Smearing bounds for a quantum plasma of three species

Point charges Z fill space on a rigid background of charge density −3/(4πr_s³), with Coulomb forces, in Hartree units. We bound the ground-state energy per particle, ε, at r_s = 0.03, 0.2, 2 and 4.

Species | Fixed share | Z | Mass | Statistics
A | 0.2 | 2 | 1 | Bose
B | 0.5 | 3 | 4 | Bose
C | 0.3 | 5 | 5 | Fermi, two flavours

Bounds are rounded outwards (lower ones down, upper ones up) unless marked ≈, and each species' trial energy is rounded up. Gaps come from the printed numbers.

Following Lieb and Narnhofer, smear each charge over a radius R, with a share Q(y) of it within yR. By Newton's theorem that lowers the repulsion, and with the self-energies Z²α/R added the electrostatic energy is positive. Here α = (1 + ∫₀¹Q²/y² dy)/2. The background costs ZβR²/(2r_s³) more, with β = ∫₀¹y² dQ. The best R = r_s∛(Zα/β) bounds the potential energy by −cZ^(5/3)/r_s, where c = (3/2)∛(α²β).

(a) The density ∝ y³(1 + 4y²)(1 − y²) has Q = (20/17)y⁶ + (45/17)y⁸ − (48/17)y¹⁰, so Q²/y² = (400/289)y¹⁰ + (1800/289)y¹² + (105/289)y¹⁴ − (4320/289)y¹⁶ + (2304/289)y¹⁸. Then 2α = 1 + 400/3179 + 1800/3757 + 7/289 − 4320/4913 + 2304/5491 = 15610528/13348621, and β = 15/17 + 36/17 − 40/17 = 11/17. So ∛(α/β) = 0.9668 and c ≤ 0.9073.

(b) The density ∝ (1 + 5y²)(1 − y)/y has Q = (6/5)y² − (4/5)y³ + 3y⁴ − (12/5)y⁵, so Q²/y² = (36/25)y² − (48/25)y³ + (196/25)y⁴ − (264/25)y⁵ + (321/25)y⁶ − (72/5)y⁷ + (144/25)y⁸. Then 2α = 1 + 12/25 − 12/25 + 196/125 − 44/25 + 321/175 − 9/5 + 16/25 = 1297/875, and β = 3/5 − 12/25 + 2 − 12/7 = 71/175. So ∛(α/β) = 1.222 and c ≤ 0.9095.

(c) The density ∝ (1 + 2y)(1 − y) has Q = (20/11)y³ + (15/11)y⁴ − (24/11)y⁵, so Q²/y² = (400/121)y⁴ + (600/121)y⁵ − (735/121)y⁶ − (720/121)y⁷ + (576/121)y⁸. Then 2α = 1 + 80/121 + 100/121 − 105/121 − 90/121 + 64/121 = 170/121, and β = 12/11 + 10/11 − 120/77 = 34/77. So ∛(α/β) = 1.167 and c ≤ 0.9027.

The uniform ball has α = β = 3/5 and c = 9/10, the best of these. Here ⟨Z^(5/3)⟩ = 0.2 × 3.1748 + 0.5 × 6.2403 + 0.3 × 14.620 = 8.1411, which one radius for all would raise to ∛(⟨Z²⟩²⟨Z⟩) = ∛(12.8² × 3.4) = 8.2281. Ideal Fermi seas bound the kinetic energy by (0.3 × 0.043799)/r_s² ≈ 0.013140/r_s². From above, fermions take the best of a Fermi sea, a polarized one and a polarized determinant of Gaussians on a bcc lattice while bosons take a Bogoliubov state or a bcc crystal of Gaussians. The species are either mixed but independent, or apart in neutral domains, and the table has each one's energy per particle.

r_s | 0.03 | 0.2 | 2 | 4
ε ≥, uniform balls of one radius | −232.3 | −36.70 | −3.700 | −1.851
ε ≥, (a) | −231.7 | −36.61 | −3.690 | −1.846
ε ≥, (b) | −232.3 | −36.70 | −3.699 | −1.851
ε ≥, (c) | −230.4 | −36.42 | −3.672 | −1.837
ε ≥, uniform balls with R ∝ ∛Z | −229.7 | −36.31 | −3.661 | −1.831
A mixed | −12.9 (Bogoliubov) | −2.45 (Bogoliubov) | −0.439 (crystal) | −0.257 (crystal)
B mixed | −49.9 (Bogoliubov) | −11.64 (crystal) | −1.822 (crystal) | −0.956 (crystal)
C mixed | −141.3 (crystal) | −38.69 (crystal) | −4.633 (crystal) | −2.368 (crystal)
ε ≤, mixed | −69.9 | −17.91 | −2.388 | −1.239
A apart | −23.3 (Bogoliubov) | −4.67 (Bogoliubov) | −0.680 (crystal) | −0.445 (crystal)
B apart | −64.0 (Bogoliubov) | −13.57 (crystal) | −2.335 (crystal) | −1.235 (crystal)
C apart | −148.0 (polarized) | −48.72 (crystal) | −6.017 (crystal) | −3.086 (crystal)
ε ≤, apart | −81.0 | −22.33 | −3.108 | −1.632
best gap/(0.9⟨Z^(5/3)⟩/r_s) | 61% | 38% | 15% | 11%